Temple's bound for an excited level of H₆⁵⁺ as a piece of the face-centred cubic lattice

Nuclei 1–6, each of charge 1, are fixed at (0,0,0), (0,1,1), (1,0,1), (1,1,2), (1,2,1) and (2,1,1), in units of 3/√2. An electron in ℝ³, at distances r₁, …, r₆ from them, has H = −½Δ − 1/r₁ − … − 1/r₆ in atomic units. We enclose the lowest level E that transforms like x−y under Cs, about the centroid, from a trial function's mean ⟨H⟩ and variance σ².

Bounds are rounded outwards (lower ones down, upper ones up), and gaps come from the printed numbers. Each basis's ⟨H⟩ and Eckart's numerator are rounded up, and ρ and Eckart's denominator down.

The point group Cs makes the sites within {2,3} and {5,6} equivalent. The distances, which the sums use unrounded, are
site | to 1 | to 2 | to 3 | to 4 | to 5 | to 6 | others' charge/distance, summed
1 | 0 | 3 | 3 | 5.20 | 5.20 | 5.20 | 1.24
2 | 3 | 0 | 3 | 3 | 3 | 4.24 | 1.57
4 | 5.20 | 3 | 3 | 0 | 3 | 3 | 1.53
5 | 5.20 | 3 | 4.24 | 3 | 0 | 3 | 1.43

All trial functions below have E's symmetry. If ρ is at most the next level of that symmetry, then ⟨(H−E)(H−ρ)⟩ ≥ 0, so E ≥ ⟨H⟩ − σ²/(ρ − ⟨H⟩) once ⟨H⟩ < ρ. Birman–Schwinger with N Sturmian shells on each of the 6 sites and a bounded tail certifies these floors under the first three such levels:
N | lowest | second | third | time
2 | −3.56 | −3.55 | −2.44 | 20 ms
4 | −2.17 | −2.06 | −1.46 | 30 ms
6 | −2.01 | −1.79 | −1.32 | 80 ms
8 | −1.99 | −1.74 | −1.31 | 0.4 s
11 | −1.974 | −1.717 | −1.299 | 5.0 s
So take ρ = −1.72.

As a first trial function u, add up
3e^(−0.15rᵢ²) + 10e^(−0.8rᵢ²) + 4e^(−5rᵢ²) for i = 2, and its negative for i = 3;
e^(−0.15rᵢ²) + 5e^(−0.8rᵢ²) + 2e^(−5rᵢ²) for i = 5, and its negative for i = 6.
With T = −½Δ and V = T − H, normalized u has ⟨T⟩ = 0.788, ⟨V⟩ = 2.694, ‖Tu‖² = 1.636, 2⟨Tu,Vu⟩ = 6.236 and ⟨V²⟩ = 8.602. So ⟨H⟩ is in [−1.907, −1.906] and σ² = ‖Hu‖² − ⟨H⟩² ≈ 1.636 − 6.236 + 8.602 − 3.635, from unrounded integrals, is at most 0.367, which gives E ≥ −1.907 − 0.367/0.186 ≥ −3.89.

Now give each site Gaussians with exponents 0.015×2.5ʲ, j = 0–32 for s, 0–16 for p, 0–7 for d and 2–5 for f, and keep their combinations of that symmetry; the interval integrals take 22 s. Temple uses the Ritz vector, and Lehmann's bound is Temple's maximized over the basis, which grows in j or in angular momentum, whichever gives the smaller σ². The split is the percentage of σ² within 0.1 of a site, from 0.1 to 1, and beyond 1 (uncertified).
basis | size | ⟨H⟩ | σ² ≤ | split | Temple | Lehmann | its gap/(−E)
s, j≤4 | 10 | −1.895 | 0.434 | 38/50/12 | −4.38 | −4.11 | 113%
s, j≤7 | 16 | −1.934 | 0.251 | 77/13/10 | −3.11 | −2.95 | 52%
s, j≤11 | 24 | −1.935 | 0.0746 | 55/10/35 | −2.29 | −2.27 | 17%
s, j≤16 | 34 | −1.935 | 0.0374 | 11/19/70 | −2.11 | −2.09 | 7.9%
sp, j≤16 | 170 | −1.9657 | 0.00953 | 44/16/40 | −2.005 | −1.998 | 1.6%
spd, j≤16 | 282 | −1.9672 | 0.00443 | 90/3/7 | −1.986 | −1.985 | 0.90%
spd, j≤21 | 292 | −1.96728 | 0.000933 | 51/15/34 | −1.9711 | −1.9703 | 0.15%
spdf, j≤21 | 372 | −1.96735 | 0.000430 | 95/2/3 | −1.9691 | −1.9691 | 0.089%
spdf, j≤26 | 382 | −1.967356 | 6.45×10⁻⁵ | 67/10/23 | −1.96762 | −1.96759 | 0.012%
spdf, j≤32 | 394 | −1.9673566 | 2.70×10⁻⁵ | 20/24/56 | −1.967466 | −1.967432 | 0.0038%
In the last row Temple's bound is 2.70×10⁻⁵/0.247 ≈ 0.00011 under ⟨H⟩, and beats the Sturmian floor −1.974.

Raising the top exponent from 3.4×10⁶ to 3.3×10⁸ divides σ² by 6.7 and lifts Temple's bound by 0.0015, while the unrounded ⟨H⟩ moves by less than 10⁻⁹. A missing cusp costs variance in proportion to (charge × ψ)² at the site. The best ψ has |ψ| < 0.0001 at {1}, |ψ| = 0.40 at {2,3}, |ψ| < 0.0001 at {4} and |ψ| = 0.22 at {5,6}, which, counting every site, predicts shares of <1%, 77%, <1% and 23%; within 0.1 of the sites, the row spdf, j≤21 has <1%, 76%, <1% and 24%.

Leaving out some of the 394 functions moves the two unrounded bounds as follows:
left out | ⟨H⟩ rises by | Lehmann falls by
j>11 | 4.1×10⁻⁶ | 0.14
exponents up to 0.0375 | 1.2×10⁻⁷ | 1.4×10⁻⁶
p | 0.0012 | 0.018
d | 0.00091 | 0.0084
f | 7.1×10⁻⁵ | 0.0012
those on {1} | 3.2×10⁻⁵ | 0.00051
those on {2,3} | 0.058 | 0.052
those on {4} | 0.00018 | 0.0031
those on {5,6} | 0.015 | 0.010

The second level's floor from N = 4, −2.06, is under E itself and can't serve as ρ. With ρ = −1.79 from N = 6, Temple's last gap would be 0.00015 in place of 0.00011. Lehmann's method with two levels under ρ = −1.3 gives E ≥ −1.967385. Its floor for the second level of this symmetry, with the second Ritz value, puts that level in [−1.705123, −1.705081], which is [0.262233, 0.262304] above E. By Eckart's inequality, at most (⟨H⟩ − E)/(ρ − E) ≤ 2.9×10⁻⁵/0.247 ≤ 0.00012 of the last Ritz vector's squared norm lies outside the true state. Altogether −1.967385 ≤ E ≤ −1.9673566.